Stability against breakup of charges (+2, +3, −1, −2, −2) of masses (3, 2, 1.5, 1, 1)

Five point charges move in continuous three-dimensional space, with H = Σ pᵢ²/2mᵢ + Σᵢ<ⱼ qᵢqⱼ/rᵢⱼ and ħ = 1. Particles 1 to 5 have charges +2, +3, −1, −2, −2 and masses 3, 2, 1.5, 1, 1. E is the bottom of the spectrum, at zero total momentum, with identical particles symmetric in space. Labels such as 13 name groups of particles. Is there a bound state, and by how much?

All bounds are rounded outwards (lower ones down, upper ones up), with T rounded up. Percentages come from the printed numbers and, except the first trial function's, are rounded down.

By the HVZ theorem the continuum starts at the lowest breakup into two fragments. A trial energy proves binding only against lower bounds on those. A fragment with no attraction counts as 0, and a pair with attraction −g/r and ν = 1/mᵢ + 1/mⱼ has −g²/(2ν). Triples are bounded below by a verified local energy (Barta) or by their pairs, and quadruples by a splitting into triples. Upper bounds come from Gaussians or from their own breakups. Rounded outwards:
13: g = 2, ν = 1, energy −2
14, 15: g = 4, ν = 4/3, energy −6
23: g = 3, ν = 7/6, energy [−3.8572, −3.8571]
24, 25: g = 6, ν = 1.5, energy −12
123: [−3.8632, −3.8571], not shown to be below its pair 23
124, 125: [−12.0215, −12.0000], not shown to be below its pair 24
134, 135: [−6.0112, −6.0000], not shown to be below its pair 14
145: [−6.3200, −6.2742], at least 4.5% below its pair 14
234, 235: [−12.7394, −12.7037], at least 5.8% below its pair 24
245: [−15.5754, −15.5336], at least 29% below its pair 24
1234, 1235: [−14.0393, −14.0000]
1245: [−20.9472, −18.9525]
1345: [−7.0144, −6.2742]
2345: [−15.7705, −15.5336]

The breakups, up to symmetry, are:
fragments | their charges | energy
1245 + 3 | +1, −1 | [−20.9472, −18.9525]
234 + 15 | 0, 0 | [−18.7394, −18.7037]
134 + 25 | −1, +1 | [−18.0112, −18.0000]
245 + 13 | −1, +1 | [−17.5754, −17.5336]
2345 + 1 | −2, +2 | [−15.7705, −15.5336]
1234 + 5 | +2, −2 | [−14.0393, −14.0000]
124 + 35 | +3, −3 | [−12.0215, −12.0000]
145 + 23 | −2, +2 | [−10.1772, −10.1313]
1345 + 2 | −3, +3 | [−7.0144, −6.2742]
123 + 45 | +4, −4 | [−3.8632, −3.8571]
345 + 12 | −5, +5 | 0
The lowest is 1245 + 3. If the lowest breakup has oppositely charged fragments, their 1/r tail binds them. So it's enough to get below the breakups whose fragments aren't oppositely charged, which lie at or above −18.7394 (234 + 15). The fragments 1245 + 3 already do, so the system is bound whatever a trial function gives.

A first trial function is exp(−Σ aᵢⱼrᵢⱼ²), with a₁₃ = 0.78, a₁₄ = a₁₅ = 0.35, a₂₃ = 0.12, a₂₄ = a₂₅ = 2.6 and the rest zero. Its kinetic energy is (3/2)Σaν ≈ (3/2)(0.78 × 1 + 2 × 0.35 × 4/3 + 0.12 × 7/6 + 2 × 2.6 × 1.5) ≈ 14.48. Each ⟨1/r⟩ is √(8/(πΩ)), where Ω is the pair's resistance in a network of conductances aᵢⱼ: Ω₁₂ = 1.387, Ω₁₃ = 1.136, Ω₁₄ = Ω₁₅ = 1.416, Ω₂₃ = 2.153, Ω₂₄ = Ω₂₅ = 0.3585, Ω₃₄ = Ω₃₅ = 2.226, Ω₄₅ = 0.6780. The potential energy is 6 × 1.355 − 2 × 1.497 − 8 × 1.341 − 3 × 1.088 − 12 × 2.665 + 4 × 1.070 + 4 × 1.938 ≈ −28.80. The total, about −14.32, is 32% short of −20.9472.

Sums of such Gaussians, symmetrized and with every aᵢⱼ locally optimized as a random search adds terms, under a growing cap on their widths, give in ball arithmetic the upper bounds U. Margins are relative, and rounded down.
Gaussians | U | margin below −20.9472 | below −18.9525 (no proof) | seconds
1 | −16.03 | −23.5% | −15.5% | 0.03
4 | −18.59 | −11.3% | −1.92% | 0.2
12 | −19.48 | −7.01% | 2.78% | 0.9
35 | −19.7976 | −5.49% | 4.45% | 2.5
100 | −19.8849 | −5.08% | 4.91% | 7.1
300 | −19.9023 | −4.99% | 5.01% | 29

The system is bound, as argued above. But U doesn't get below −20.9472, so no least binding energy is proved. A separate splitting of H into triples gives E ≥ −24.464, so the binding energy is at most 5.52.

In the last trial state (⟨1/r⟩ is rounded so as to raise the energy, and ⟨r⟩ is uncertified):
pairs | qᵢqⱼ | ⟨1/r⟩ | ⟨r⟩ | ⟨r⟩ of the pair alone
12 | +6 | 1.5800 | 0.778 | –
13 | −2 | 1.5216 | 0.973 | 0.750
14, 15 | −4 | 2.1795 | 0.685 | 0.500
23 | −3 | 1.5084 | 0.995 | 0.583
24, 25 | −6 | 3.0210 | 0.541 | 0.375
34, 35 | +2 | 1.2626 | 1.07 | –
45 | +4 | 1.7308 | 0.766 | –
Its potential energy is thus V ≤ −39.802, and its kinetic energy is found to be T ≤ 4.7277/m₁ + 9.6730/m₂ + 1.5701/m₃ + 6.2217/m₄ + 6.2217/m₅. For other masses the same state, best dilated, gives E ≤ −V²/(4T). That proves binding if it's below each breakup whose fragments don't have opposite charges, since a 1/r tail binds any that do. For a fragment of three or more, lighter particles keep the lower bound, and ones f times as heavy at worst multiply it by f. For example:
change | T | E ≤ | those breakups ≥ | verdict
m₁ × 0.8 | 20.297 | −19.512 | −18.387 (14 + 235) | bound
m₁ × 1.25 | 19.588 | −20.219 | −19.056 (14 + 235) | bound
m₂ × 0.8 | 21.112 | −18.759 | −18.740 (14 + 235) | bound
m₂ × 1.25 | 18.936 | −20.915 | −21.925 (14 + 235) | undecided
m₃ × 0.8 | 20.165 | −19.640 | −18.740 (14 + 235) | bound
m₃ × 1.25 | 19.694 | −20.110 | −21.925 (14 + 235) | undecided
m₄ × 0.8 | 21.458 | −18.456 | −18.740 (15 + 234) | undecided
m₄ × 1.25 | 18.659 | −21.225 | −21.925 (15 + 234) | undecided
m₄ and m₅ × 0.8 | 23.014 | −17.209 | −17.793 (14 + 235) | undecided
m₄ and m₅ × 1.25 | 17.414 | −22.743 | −22.984 (14 + 235) | undecided